Charge transfer with five strictly correlated electrons on 9 sites of a square lattice

A finite lattice model has five electrons, at most one per site. The sites are A (2,0), B (0,1), C (1,1), D (2,1), E (0,2), F (1,2), G (2,2), H (0,3), J (1,3):

      A
  B C D
  E F G
  H J

The Coulomb pair energy 36/r is rounded to w = 36, 25, 18, 16, 13, 11, 10 at squared distances r² = 1, 2, 4, 5, 8, 10, 13. For 0 ≤ x ≤ 0.7 the mean occupations are ρ = A 0.7, B 1 − x, C 0.8 − x, D 0.5, E 0.6, F 0.5, G 0.2 + x, H 0.3 + x, J 0.4. A plan is a mixture of configurations (lists of occupied sites) with these means, and V(x) is the least mean repulsion of any plan.

The pair energies are
   B  C  D  E  F  G  H  J
A 16 25 36 13 16 18 10 11
B    36 18 36 25 16 18 16
C       36 25 36 25 16 18
D          16 25 36 13 16
E             36 18 36 25
F                36 25 36
G                   16 25
H                      36

Lower bounds. For a potential u on the sites, let c be the least of repulsion minus summed u over the 126 configurations. Averaging over a plan gives V(x) ≥ c + Σ u_i ρ_i(x), a line of slope u_G + u_H − u_B − u_C. Each u below is optimal at the stated x, and a configuration that attains c is in brackets.
1. At x = 0, u = (5, 37, 47, 26, 35, 49, 19, 0, 12) has c = 228 − 143 = 85 (ABCEG) and Σuρ = 145.2 − 65x, so V ≥ 230.2 − 65x.
2. At x = 0.7, u = (1, 0, 20, 30, 28, 42, 28, 25, 26) has c = 196 − 96 = 100 (ABFGH) and Σuρ = 93 + 33x, so V ≥ 193 + 33x.
3. Lines 1 and 2 cross at x ≈ 0.38, where u = (0, 33, 45, 31, 46, 52, 25, 25, 26) has c = 202 − 141 = 61 (ABDFH) and Σuρ = 161 − 28x, so V ≥ 222 − 28x.
4. Lines 1 and 3 cross at x ≈ 0.22, where u = (0, 33, 42, 21, 46, 49, 15, 12, 13) has c = 221 − 134 = 87 (ABCEJ) and Σuρ = 141 − 48x, so V ≥ 228 − 48x.
5. Lines 2 and 3 cross at x ≈ 0.48, where u = (0, 13, 25, 31, 37, 43, 25, 25, 26) has c = 202 − 112 = 90 (ABDFH) and Σuρ = 115.1 + 12x, so V ≥ 205.1 + 12x.
6. Lines 1 and 4 cross at x ≈ 0.13, where u = (0, 33, 46, 25, 41, 48, 19, 7, 8) has c = 228 − 139 = 89 (ABCEG) and Σuρ = 140 − 53x, so V ≥ 229 − 53x.
7. Lines 3 and 5 cross at x ≈ 0.42, where u = (0, 22, 31, 28, 46, 49, 22, 25, 26) has c = 202 − 124 = 78 (ABDFH) and Σuρ = 135.2 − 6x, so V ≥ 213.2 − 6x.
8. Lines 2 and 5 cross at x ≈ 0.58, where u = (0, 13, 25, 31, 40, 46, 28, 28, 29) has c = 196 − 115 = 81 (ABFGH) and Σuρ = 121.1 + 18x, so V ≥ 202.1 + 18x.
9. Lines 2 and 8 cross at x ≈ 0.61, where u = (0, 0, 19, 29, 27, 40, 26, 24, 25) has c = 196 − 90 = 106 (ABFGH) and Σuρ = 88.3 + 31x, so V ≥ 194.3 + 31x.

Upper bounds. At both ends, and wherever the highest line changes, a plan attains it:
x = 0: 0.3 BCDEJ + 0.2 ABCEG + 0.2 ABCFH + 0.1 ABCFJ + 0.1 ABDEF + 0.1 ABDFH costs 0.3·242 + 0.2·228 + 0.2·223 + 0.1·235 + 0.1·237 + 0.1·202 = 230.2.
Lines 1 and 6, x = 1.2/12 = 0.1: 0.3 BCDEJ + 0.2 ABCFH + 0.2 ABDFH + 0.1 ABCEG + 0.1 ABEFG + 0.1 ACEGJ costs 0.3·242 + 0.2·223 + 0.2·202 + 0.1·228 + 0.1·230 + 0.1·203 = 223.7.
Lines 6 and 4, x = 1/5 = 0.2: 0.3 BCDEJ + 0.2 ABDFH + 0.1 ABCFH + 0.1 ABEFG + 0.1 ABFGH + 0.1 ACEGH + 0.1 ACEGJ costs 0.3·242 + 0.2·202 + 0.1·223 + 0.1·230 + 0.1·196 + 0.1·202 + 0.1·203 = 218.4.
Lines 4 and 3, x = 6/20 = 0.3: 0.2 ABDFH + 0.2 ABFGH + 0.2 ACEGJ + 0.2 BCDEJ + 0.1 ACEGH + 0.1 BDEFH costs 0.2·202 + 0.2·196 + 0.2·203 + 0.2·242 + 0.1·202 + 0.1·248 = 213.6.
Lines 3 and 7, x = 8.8/22 = 0.4: 0.2 ABDFH + 0.2 ACEGH + 0.2 ACEGJ + 0.1 ABFGH + 0.1 BDEFH + 0.1 BDEGJ + 0.1 BDFHJ costs 0.2·202 + 0.2·202 + 0.2·203 + 0.1·196 + 0.1·248 + 0.1·222 + 0.1·228 = 210.8.
Lines 7 and 5, x = 8.1/18 = 0.45: 0.25 ACEGH + 0.15 ABFGH + 0.15 BDEGJ + 0.15 BDFHJ + 0.1 ABDFH + 0.1 ACEGJ + 0.1 ADEFH costs 0.25·202 + 0.15·196 + 0.15·222 + 0.15·228 + 0.1·202 + 0.1·203 + 0.1·226 = 210.5.
Lines 5 and 8, x = 3/6 = 0.5: 0.2 ABFGH + 0.2 ACEGH + 0.2 ADEFH + 0.1 ACEGJ + 0.1 BDEGJ + 0.1 BDFHJ + 0.1 BDGHJ costs 0.2·196 + 0.2·202 + 0.2·226 + 0.1·203 + 0.1·222 + 0.1·228 + 0.1·210 = 211.1.
Lines 8 and 9, x = 7.8/13 = 0.6: 0.3 ABFGH + 0.2 ADEFH + 0.2 DEGHJ + 0.1 ACEGH + 0.1 ACEGJ + 0.1 BDGHJ costs 0.3·196 + 0.2·226 + 0.2·237 + 0.1·202 + 0.1·203 + 0.1·210 = 212.9.
Lines 9 and 2, x = 1.3/2 = 0.65: 0.35 ABFGH + 0.3 DEGHJ + 0.15 ADEFH + 0.05 ACEGH + 0.05 ACEGJ + 0.05 ACGHJ + 0.05 ADEGH costs 0.35·196 + 0.3·237 + 0.15·226 + 0.05·202 + 0.05·203 + 0.05·200 + 0.05·212 = 214.45.
x = 0.7: 0.3 ABFGH + 0.3 DEGHJ + 0.1 ACGHJ + 0.1 ADEFH + 0.1 ADEGH + 0.1 AEFGH costs 0.3·196 + 0.3·237 + 0.1·200 + 0.1·226 + 0.1·212 + 0.1·224 = 216.1.
Mixing neighbouring plans attains it in between, so V is exact throughout. Its greatest sag below its end-to-end chord is 11.34, and relative to that the largest gap was 52% with 2 lines, 19% with 3 or 4, 4.4% with 5 or 6, 4.0% with 7 and 0.76% with 8.

At a kink two potentials are optimal, so their difference stops a combination of counts n from fluctuating:
x | slope | in every optimal plan
0.1 | −65 → −53 | 8n(H) + 7n(E) + n(G) − 3n(BJ) − 4n(A) = 1, and also n(EH) = 1
0.2 | −53 → −48 | 9n(EHJ) + 5n(F) + 4n(AB) = 22, and also n(EFHJ) = 2
0.3 | −48 → −28 | 13n(HJ) + 10n(DG) + 3n(CF) = 26, and also n(CF) = 1
0.4 | −28 → −6 | 14n(C) + 11n(B) + 3n(DFG) = 17, and also n(BC) = 1
0.45 | −6 → 12 | n(DG) − 2n(CF) − 3n(BE) = −4, and also n(BCEF) = 2
0.5 | 12 → 18 | n(ABCD) = 2
0.6 | 18 → 31 | 13n(A) + 11n(DG) + 9n(HJ) + 7n(CF) = 40, and also n(BE) = 1
0.65 | 31 → 33 | n(FG) − n(B) = 1
For any bias b between −28 and −6, V(x) − bx is least at x = 0.4.